A moment hierarchy for spins 5/2 on a rhombicuboctahedron

All 24 sites have spin s = 5/2. H = Σ J Sᵢ·Sⱼ over 48 bonds:
J = 1 on the path 1–2–…–24, 1–3, 1–5, 1–17, 2–10, 2–16, 3–9, 4–6, 4–8, 5–23, 6–22, 7–12, 7–21, 8–12, 9–11, 10–15, 11–14, 13–20, 13–21, 14–19, 15–19, 16–18, 17–23, 18–24, 20–24, 22–24
It has 4.7×10¹⁸ states and 48 site symmetries. Enclose its ground-state energy E₀.

Bounds are rounded outwards (lower ones down, upper ones up). Gaps and percentages come from the printed bounds.

Luttinger–Tisza. The matrix J has det(x − J) = x⁴(x + 3)²(x + 1)⁶(x − 1)²(x − 3)³(x − 4)(x² + x − 4)³. Its lowest eigenvalue is −3 (2-fold), so J + μ ⪰ 0 for μ = 3. Then H + ½Σ μSᵢ² is a sum of squares, and E₀ ≥ −½Σ μ s(s+1) = −½(24×3×8.75) ≥ −315.00. With s² instead, unentangled states have ⟨H⟩ ≥ −225.00.

Or split H into solvable pieces and their symmetry images, and add up the minima. S(A) sums the spins on the sites A:
  S(1,23)·S(5,17) ≥ −5×(5 + 1) = −30 [6 images]
  0.5 S(1,2,3)² ≥ 0.5×(1/2)×(3/2) = 0.375 [8 images]
Subtract the squares' s(s+1) terms, 12×8.75 = 105. So E₀ ≥ −6×30 + 8×0.375 − 105 = −282. Luttinger–Tisza's optimum would make S(1,23)·S(5,17) ≈ −35.0, below its minimum.

Matrix-product states of spin 0 keeping 10, 30, 100 and 300 multiplets (240 s) certify E₀ ≤ −219.71, −239.54, −245.26 and −247.47. From below, minimize ⟨H⟩ over moments that obey ⟨O†O⟩ ≥ 0 for O in a growing span of operators, and two commutator conditions that any ground state meets. Quadratics are Sᵢ·Sⱼ, Sᵢ×Sⱼ and the symmetric traceless tensors SᵢᵃSⱼᵇ (also with i = j). Gaps are relative to the best trial energy, −247.47:
  the identity and the 24 spins, which is Luttinger–Tisza with the best μ (11 moments, <0.1 s): E₀ ≥ −315.00, gap 27%
  + quadratics on the 48 bonds (138 moments, 0.1 s): E₀ ≥ −253.42, gap 2.4%
  + quadratics on 132 pairs within distance 2 (542 moments, 0.8 s): E₀ ≥ −252.92, gap 2.2%
  + quadratics on all 276 pairs (899 moments, 7 s): E₀ ≥ −252.09, gap 1.9%
  + ⟨[H, Sᵢ·Sⱼ×Sₖ]⟩ = 0 (899 moments, 7 s): no gain at this precision
  + ⟨[O†, [H, O]]⟩ ≥ 0 (899 moments, 21 s): E₀ ≥ −251.57, gap 1.7%
  + Sᵢ(Sⱼ·Sₖ) and Sᵢ·Sⱼ×Sₖ on connected sites (3723 moments, 84 s): E₀ ≥ −249.22, gap 0.71%
So −10.385 ≤ E₀/24 ≤ −10.311. Entanglement gains at least −225 + 247.47 = 22.47, and the enclosure's width, 1.75, is 7.8% of that.

The quadratics gain 62.91 in reaching −252.09. That bound falls to −257.35 (8% of the gain lost) without Sᵢ·Sⱼ, falls to −297.28 (72% of the gain lost) without Sᵢ×Sⱼ and barely changes without the tensors.

Uncertified mean ⟨Sᵢ·Sⱼ⟩ in the last relaxation (trial state in brackets), for 240 of the 276 pairs:
  distance 1: −3.44 (−3.45) on 24 pairs like 1–2, −6.94 (−6.86) on 24 pairs like 1–5
  distance 2: 3.07 (3.06) on 24 pairs like 1–4, 2.87 (2.89) on 48 pairs like 1–6, 6.05 (6.03) on 12 pairs like 1–23
  distance 3: −2.74 (−2.79) on 24 pairs like 1–7, −2.88 (−2.91) on 48 pairs like 1–8
  distance 4: 5.39 (5.49) on 24 pairs like 1–12
  distance 5: −5.40 (−5.51) on 12 pairs like 1–13
The pieces' gap of 14% arises as the trial state's unrounded correlations give S(1,23)·S(5,17) ≈ −27.5 against −30 and 0.5 S(1,2,3)² ≈ 2.8 against 0.375.

With ⟨H⟩ at most the trial energy, quadratics and commutators certify that in any ground state ⟨Sᵢ·Sⱼ⟩, averaged over the 24 pairs like 1–2, is in [−3.65, −3.22], out of [−8.75, 6.25]. Likewise S(S+1) ≤ 27.8, so the total spin is at most 4.